Two electrons in a plane and a fixed charge of −1 in a cavity of radius 4, odd under reflection: a lower bound from the local energy, built term by term

Electrons 1 and 2 move in the xy plane around a fixed centre of charge −1. Their distances from it are a and b, and from each other u, and ∇ acts on the coordinates of both. A hard wall confines them to a ≤ 4 and b ≤ 4. E is the lowest level with orbital angular momentum 0 whose spatial wave function is odd under y → −y. In atomic units
  H = −∇²/2 + V, with V = 1/a + 1/b + 1/u.
A large variational calculation gives E ≈ 2.20019 (computed). The task is to prove a lower bound without a basis set.

The configurations are |a − b| ≤ u ≤ a + b, with a ≤ 4 and b ≤ 4. The cosines of the triangle's angles at 1, 2 and the centre are c₁ = (a² + u² − b²)/(2au), c₂ = (b² + u² − a²)/(2bu) and c = (a² + b² − u²)/(2ab). The Cartesian coordinates x₁, y₁, x₂, y₂ are measured from the centre. The lowest state is unique and has no nodes beyond those that its symmetry forces, so it is χ times a function of a, b and u that is symmetric in a and b, where χ = x₁y₂ − y₁x₂. As ∇²χ = 0, ∇²(χf) = χΔf, where Δf = ∇²f + 2∇χ·∇f/χ. Then
  |∇a|² = 1, |∇b|² = 1, |∇u|² = 2, ∇a·∇b = 0, ∇a·∇u = c₁, ∇b·∇u = c₂, Δa = 3/a, Δb = 3/b, Δu = 6/u.

The local energy of φ = χ exp(−S) is
  W = Hφ/φ = V + ΔS/2 − |∇S|²/2.
For any state ψ of this form, integration by parts gives ⟨ψ|H − W|ψ⟩ = ∫|∇ψ − ψ∇φ/φ|²/2 ≥ 0, so E ≥ inf W (Barta's inequality). Here S must be finite inside the region. It may have cusps, but no kink across a surface, which would add a delta function to W. W is concave in the coefficients of S, so optimizing them is a convex problem with one constraint for each configuration, and only a few constraints are active. Adding a multiple of f to S changes W at the rate Δf/2 − ∇S·∇f. It can raise the best bound by at most its coefficient times the sum of these rates, weighted by the active constraints' Lagrange multipliers. Limits are for ε → 0⁺. Where W diverges, the constraint is that its leading coefficient is not negative, and the rates are those of that coefficient. The rates use the printed coefficients. Multipliers and optimized values are only computed. The multipliers add up to 1, apart from those where W diverges, and negligible ones are left out. “Proved” means that W ≥ the bound, with its denominators cleared, was verified rigorously for all configurations by Bernstein subdivision. Proved bounds are rounded down, and the gaps and their percentages come from the bounds and E as printed.

Start with S = α(a + b) + βu + γ(ln(16 − a²) + ln(16 − b²)), for which
  W = (3α + 2)/(2a) + (3α + 2)/(2b) + (3β + 1)/u − β² − 4γ/(16 − a²) − 2γa²/(16 − a²)² − 4γ/(16 − b²) − 2γb²/(16 − b²)² − (α − 2γa/(16 − a²))²/2 − (α − 2γb/(16 − b²))²/2 − βc₁(α − 2γa/(16 − a²)) − βc₂(α − 2γb/(16 − b²)).
With γ = −1, β = −0.14 and α = 0.1, E ≥ 1.89 is proved, which leaves a gap of 0.31 to the computed E.
At the optimum, the active constraints are:
  (1) a = 2.57, b = 2.57, u = 3.91 (99° apart as seen from the centre): multiplier 1
  (2) a = 4 − ε, b = 2 − ε, u = 2 (electron 1 at the wall, in line on the same side of the centre): ε²W → −γ²/2 − γ/2, multiplier 1
Constraint (1) lies on a = b, where
  W = −β²(4b² − u²)/(4b²) + (3α + 2)/b + (3β + 1)/u − 8γ/(16 − b²) − 4γb²/(16 − b²)² − (α + 0.5βu/b − 2γb/(16 − b²))².

Each new term comes from a scan of simple ones, with constants sized from the variational wave function. Every candidate in turn is added, with all the coefficients roughly optimized, and one is picked by how much of the gap it closes, with a penalty for a long Δf. The other candidates shown are sampled afterwards, favouring those that gain, but leaving out any that beat it or nearly tie. Pairs of the candidates shown are tried too, though some may be skipped. A pair is kept only if it looks clearly better than those tried that include the term picked and have no tiny coefficient. The search also tries dropping a term that it added earlier, or changing any constant in it. These tries are reported only when they are adopted.

Round 1. About 130 candidates are tried for a term δf, including these:
  f = a²/(30 + a + b + u) + b²/(30 + a + b + u).
  f = (a − u)²/(20 + a + u)² + (b − u)²/(20 + b + u)².
  f = (b − u)²/(10 + a) + (a − u)²/(10 + b).
  f = a² + b², Δf = 16.
One more from the sample is left out, because its weighted sum of rates is unreliable.
With all the coefficients optimized again:
  f | rates at (1), (2) | weighted sum | best δ | bound
  a²/(30 + a + b + u) + b²/(30 + a + b + u) | 0.051, 0 | 0.051 | 5.3 | 2.11
  (a − u)²/(20 + a + u)² + (b − u)²/(20 + b + u)² | 0.0038, 0 | 0.0038 | 4.0 | 1.91
  (b − u)²/(10 + a) + (a − u)²/(10 + b) | 0.22, 0 | 0.22 | 0.061 | 1.91
  a² + b² | 2.4, 0 | 2.4 | 0.13 | 2.14
Keep a² + b², so that S = α(a + b) + βu + γ(ln(16 − a²) + ln(16 − b²)) + δ(a² + b²).
With δ = 0.13, γ = −0.999, β = −0.12 and α = −0.527, E ≥ 2.142 is proved, which leaves a gap of 0.058.
At the optimum, the active constraints are:
  (1) a = 2.34, b = 1.73, u = 4.07 (in line on opposite sides of the centre): multiplier 0.68
  (2) a = 3.29, b = 3.29, u = 3.41 (62° apart as seen from the centre): multiplier 0.32
  (3) a = 4 − ε, b = 2 − ε, u = 2 (electron 1 at the wall, in line on the same side of the centre): ε²W → −γ²/2 − γ/2, multiplier 0.36
Constraint (1) lies on a = b + ℓ, u = 2b + ℓ for some ℓ, where
  W = (3α + 2)/(2b) + 8δ − 4γ/(16 − b²) − 2γb²/(16 − b²)² + (3β + 1)/(2b + ℓ) − 4γ/((4 + b + ℓ)(4 − b − ℓ)) − 2γ(b + ℓ)²/((4 + b + ℓ)²(4 − b − ℓ)²) + (3α + 2)/(2(b + ℓ)) − (α + β + 2δ(b + ℓ) − 2γ(b + ℓ)/((4 + b + ℓ)(4 − b − ℓ)))²/2 − (α + β + 2δb − 2γb/(16 − b²))²/2.

Round 2. About 120 candidates are tried for a term ηf, including these:
  f = (a − u)/(5 + a + u) + (b − u)/(5 + b + u).
  f = u²/(2 + a + b)², Δf = 16/(2 + a + b)² − 6u²/(a(2 + a + b)³) − 6u²/(b(2 + a + b)³) − 8u(c₁ + c₂)/(2 + a + b)³ + 12u²/(2 + a + b)⁴.
  f = ln(1 + a − b + u) + ln(1 − a + b + u), Δf = 3/(a(1 + a − b + u)) − 3/(b(1 + a − b + u)) + 6/(u(1 + a − b + u)) − 2(2 + c₁ − c₂)/(1 + a − b + u)² − 3/(a(1 − a + b + u)) + 3/(b(1 − a + b + u)) + 6/(u(1 − a + b + u)) − 2(2 − c₁ + c₂)/(1 − a + b + u)².
  f = (b − u)³/(1 + a)² + (a − u)³/(1 + b)².
  f = (a − b)²/(20 + a + b), Δf = 6(a − b)/(a(20 + a + b)) − 6(a − b)/(b(20 + a + b)) + 4/(20 + a + b) − 3(a − b)²/(a(20 + a + b)²) − 3(a − b)²/(b(20 + a + b)²) + 4(a − b)²/(20 + a + b)³.
  f = ln(3 + a − b + u) + ln(3 − a + b + u), Δf = 3/(a(3 + a − b + u)) − 3/(b(3 + a − b + u)) + 6/(u(3 + a − b + u)) − 2(2 + c₁ − c₂)/(3 + a − b + u)² − 3/(a(3 − a + b + u)) + 3/(b(3 − a + b + u)) + 6/(u(3 − a + b + u)) − 2(2 − c₁ + c₂)/(3 − a + b + u)².
  f = (b − u)³/(2 + a)² + (a − u)³/(2 + b)².
With all the coefficients optimized again:
  f | rates at (1), (2), (3) | weighted sum | best η | bound
  (a − u)/(5 + a + u) + (b − u)/(5 + b + u) | 0.076, −0.082, 0 | 0.025 | 0.79 | 2.162
  u²/(2 + a + b)² | −0.11, 0.047, 0 | −0.060 | −0.40 | 2.157
  ln(1 + a − b + u) + ln(1 − a + b + u) | −0.030, −0.45, 0 | −0.16 | −0.11 | 2.161
  (b − u)³/(1 + a)² + (a − u)³/(1 + b)² | 1.2, −0.078, 0 | 0.79 | 0.012 | 2.148
  (a − b)²/(20 + a + b) | 0.054, 0.075, 0 | 0.061 | 0.15 | 2.148
  ln(3 + a − b + u) + ln(3 − a + b + u) | 0.0069, −0.26, 0 | −0.079 | −0.45 | 2.172
  (b − u)³/(2 + a)² + (a − u)³/(2 + b)² | 0.50, −0.052, 0 | 0.32 | 0.013 | 2.146
Keep ln(3 + a − b + u) + ln(3 − a + b + u), so that S = α(a + b) + βu + γ(ln(16 − a²) + ln(16 − b²)) + δ(a² + b²) + η(ln(3 + a − b + u) + ln(3 − a + b + u)).
With η = −0.45, δ = 0.122, γ = −0.999, β = −0.02 and α = −0.47, E ≥ 2.171 is proved, which leaves a gap of 0.029.
At the optimum, the active constraints are:
  (1) a = 2.9, b = 1.49, u = 4.39 (in line on opposite sides of the centre): multiplier 0.55
  (2) a = 2.62, b = 2.62, u = 5.24 (in line on opposite sides of the centre): multiplier 0.3
  (3) a = 3.34, b = 3.34, u = 1.47 (25° apart as seen from the centre): multiplier 0.15
  (4) a = 4 − ε, b = 2 − ε, u = 2 (electron 1 at the wall, in line on the same side of the centre): ε²W → −γ²/2 − γ/2, multiplier 0.5
Constraint (2) lies on a = b, u = 2b, where
  W = (6α + 3β + 5)/(2b) + 8δ − 8γ/(16 − b²) − 4γb²/(16 − b²)² + 3η/(b(3 + 2b)) − 4η/(3 + 2b)² − (α + β + 2δb − 2γb/(16 − b²) + 2η/(3 + 2b))².

Round 3. About 120 candidates are tried for a term ζf, including these:
  f = (a − b)²/(2 + a + b)², Δf = 6(a − b)/(a(2 + a + b)²) − 6(a − b)/(b(2 + a + b)²) + 4/(2 + a + b)² − 6(a − b)²/(a(2 + a + b)³) − 6(a − b)²/(b(2 + a + b)³) + 12(a − b)²/(2 + a + b)⁴.
  f = (b − u)²/(1 + a) + (a − u)²/(1 + b).
  f = a²u + b²u, Δf = 6a²/u + 6b²/u + 16u + 4ac₁ + 4bc₂.
  f = (a − u)/(2 + a + u) + (b − u)/(2 + b + u).
With all the coefficients optimized again:
  f | rates at (1), (2), (3), (4) | weighted sum | best ζ | bound
  (a − b)²/(2 + a + b)² | −0.053, 0.038, 0.027, 0 | −0.014 | −0.11 | 2.1732
  (b − u)²/(1 + a) + (a − u)²/(1 + b) | −1.6, −1.7, −3.3, 0 | −1.9 | −0.0045 | 2.1750
  a²u + b²u | 21, 9.8, 20, 0 | 17 | 0.0013 | 2.1819
  (a − u)/(2 + a + u) + (b − u)/(2 + b + u) | 0.15, 0.080, −0.82, 0 | −0.017 | −0.074 | 2.1732
Keep a²u + b²u, so that S = α(a + b) + βu + γ(ln(16 − a²) + ln(16 − b²)) + δ(a² + b²) + η(ln(3 + a − b + u) + ln(3 − a + b + u)) + ζ(a²u + b²u).
With ζ = 0.0013, η = −0.43, δ = 0.117, γ = −1, β = −0.0466 and α = −0.473, E ≥ 2.1809 is proved, which leaves a gap of 0.019.
At the optimum, the active constraints are:
  (1) a = 3.01, b = 3, u = 4.27 (91° apart as seen from the centre): multiplier 0.59
  (2) a = 2.46, b = 1.28, u = 3.74 (in line on opposite sides of the centre): multiplier 0.26
  (3) a = 1.7, b = 1.6, u = 3.3 (in line on opposite sides of the centre): multiplier 0.14
  (4) a = 3.3, b = 3.3, u = 6.6 (in line on opposite sides of the centre): multiplier 0.01
  (5) a = 4 − ε, b = 2 − ε, u = 2 (electron 1 at the wall, in line on the same side of the centre): ε²W → −γ²/2 − γ/2, multiplier 0.63
  (6) a = ε, b = ε, u = ε² (both at the centre, in the same direction from the centre): ε²W → 3β + 2η + 1, multiplier 0.046

Round 4. About 110 candidates are tried for a term κf, including these:
  f = ln(3 + a + b + u), Δf = 3/(a(3 + a + b + u)) + 3/(b(3 + a + b + u)) + 6/(u(3 + a + b + u)) − 2(2 + c₁ + c₂)/(3 + a + b + u)².
  f = u²/(a + b), Δf = 16/(a + b) − 3u²/(a(a + b)²) − 3u²/(b(a + b)²) − 4u(c₁ + c₂)/(a + b)² + 4u²/(a + b)³.
  f = au + bu, Δf = 6a/u + 3u/a + 6b/u + 3u/b + 2c₁ + 2c₂.
  f = a²b², Δf = 8a² + 8b².
  f = (a − b)²/(20 + a + b).
  f = ab, Δf = 3a/b + 3b/a.
With all the coefficients optimized again:
  f | rates at (1), (2), (3), (4), (5), (6) | weighted sum | best κ | bound
  ln(3 + a + b + u) | −0.14, 0.15, 0.24, −0.31, 0, 1 | 0.033 | 0.13 | 2.1831
  u²/(a + b) | −0.18, −0.48, −0.0015, −3.1, 0, 0 | −0.26 | −0.0049 | 2.1827
  au + bu | −6.8, 9.4, 11, −30, 0, 0 | −0.33 | −0.0023 | 2.1823
  a²b² | −39, 30, 22, −130, 0, 0 | −13 | −0.00046 | 2.1851
  (a − b)²/(20 + a + b) | 0.077, −0.040, 0.085, 0.075, 0, 0 | 0.048 | 0.059 | 2.1832
  ab | −3.2, 3.5, 3.0, −7.2, 0, 0 | −0.63 | −0.0056 | 2.1835
Keep a²b², so that S = α(a + b) + βu + γ(ln(16 − a²) + ln(16 − b²)) + δ(a² + b²) + η(ln(3 + a − b + u) + ln(3 − a + b + u)) + ζ(a²u + b²u) + κa²b².
With κ = −0.0005, ζ = 0.0021, η = −0.38, δ = 0.119, γ = −1, β = −0.078 and α = −0.477, E ≥ 2.1845 is proved, which leaves a gap of 0.016.
At the optimum, the active constraints are:
  (1) a = 2.9, b = 1.35, u = 3.39 (99° apart as seen from the centre): multiplier 0.5
  (2) a = 2.78, b = 2.77, u = 3.2 (70° apart as seen from the centre): multiplier 0.41
  (3) a = 3.36, b = 3.36, u = 6.72 (in line on opposite sides of the centre): multiplier 0.09
  (4) a = 4 − ε, b = 2 − ε, u = 2 (electron 1 at the wall, in line on the same side of the centre): ε²W → −γ²/2 − γ/2, multiplier 0.58
  (5) a = ε, b = ε, u = ε² (both at the centre, in the same direction from the centre): ε²W → 3β + 2η + 1, multiplier 0.0048

Round 5. About 110 candidates are tried for a term νf, including these:
  f = ab/(a + b), Δf = 3a/(b(a + b)) + 3b/(a(a + b)) − 5a/(a + b)² − 5b/(a + b)² + 4ab/(a + b)³.
  f = ln(10 + a² + b² + u²), Δf = 4(80 + 7a² + 7b² + 4u²)/(10 + a² + b² + u²)².
  f = ln(10 + a² + b²), Δf = 16/(10 + a² + b²) − 4a²/(10 + a² + b²)² − 4b²/(10 + a² + b²)².
  f = (b − u)²/(1 + a) + (a − u)²/(1 + b).
  f = a³ + b³, Δf = 15a + 15b.
With all the coefficients optimized again:
  f | rates at (1), (2), (3), (4), (5) | weighted sum | best ν | bound
  ab/(a + b) | 0.39, −0.21, −0.70, 0, 0 | 0.046 | 0.047 | 2.1863
  ln(10 + a² + b² + u²) | 0.11, 0.00068, −0.74, 0, 0 | −0.011 | −0.13 | 2.1857
  ln(10 + a² + b²) | 0.11, −0.070, −0.50, 0, 0 | −0.019 | −0.18 | 2.1872
  (b − u)²/(1 + a) + (a − u)²/(1 + b) | 0.095, 1.1, −3.7, 0, 0 | 0.17 | no gain (meaning under about 1% of what is left to gain)
  a³ + b³ | 10, 6.0, −65, 0, 0 | 1.6 | 0.0037 | 2.1885
Keep a³ + b³, so that S = α(a + b) + βu + γ(ln(16 − a²) + ln(16 − b²)) + δ(a² + b²) + η(ln(3 + a − b + u) + ln(3 − a + b + u)) + ζ(a²u + b²u) + κa²b² + ν(a³ + b³).
With ν = 0.004, κ = −0.0003, ζ = 0.0014, η = −0.406, δ = 0.093, γ = −0.999, β = −0.0626 and α = −0.4102, E ≥ 2.188 is proved, which leaves a gap of 0.012.

So far, S = −0.4102(a + b) − 0.0626u − 0.999(ln(16 − a²) + ln(16 − b²)) + 0.093(a² + b²) − 0.406(ln(3 + a − b + u) + ln(3 − a + b + u)) + 0.0014(a²u + b²u) − 0.0003a²b² + 0.004(a³ + b³)
gives E ≥ 2.188. The gap is 3.9% of the first one. Optimized, all the terms give 2.1885, and leaving out one that was added earlier would give:
  without a² + b²: 2.163
  without ln(3 + a − b + u) + ln(3 − a + b + u): 2.173
  without a²u + b²u: 2.173
  without a²b²: 2.1844

The search went further. Those steps are left out, as each gained little or was not proved, but they did lead to a better bound. The best one proved is E ≥ 2.1899, which leaves a gap of 0.010, and comes from
  S = −0.3955(a + b) − 0.0227u − (ln(16 − a²) + ln(16 − b²)) + 0.095(a² + b²) − 0.537(ln(3 + a − b + u) + ln(3 − a + b + u)) + 0.00084(a²u + b²u) − 0.0003a²b² + 0.004(a³ + b³) − 0.024(b²/(a + u) + a²/(b + u)).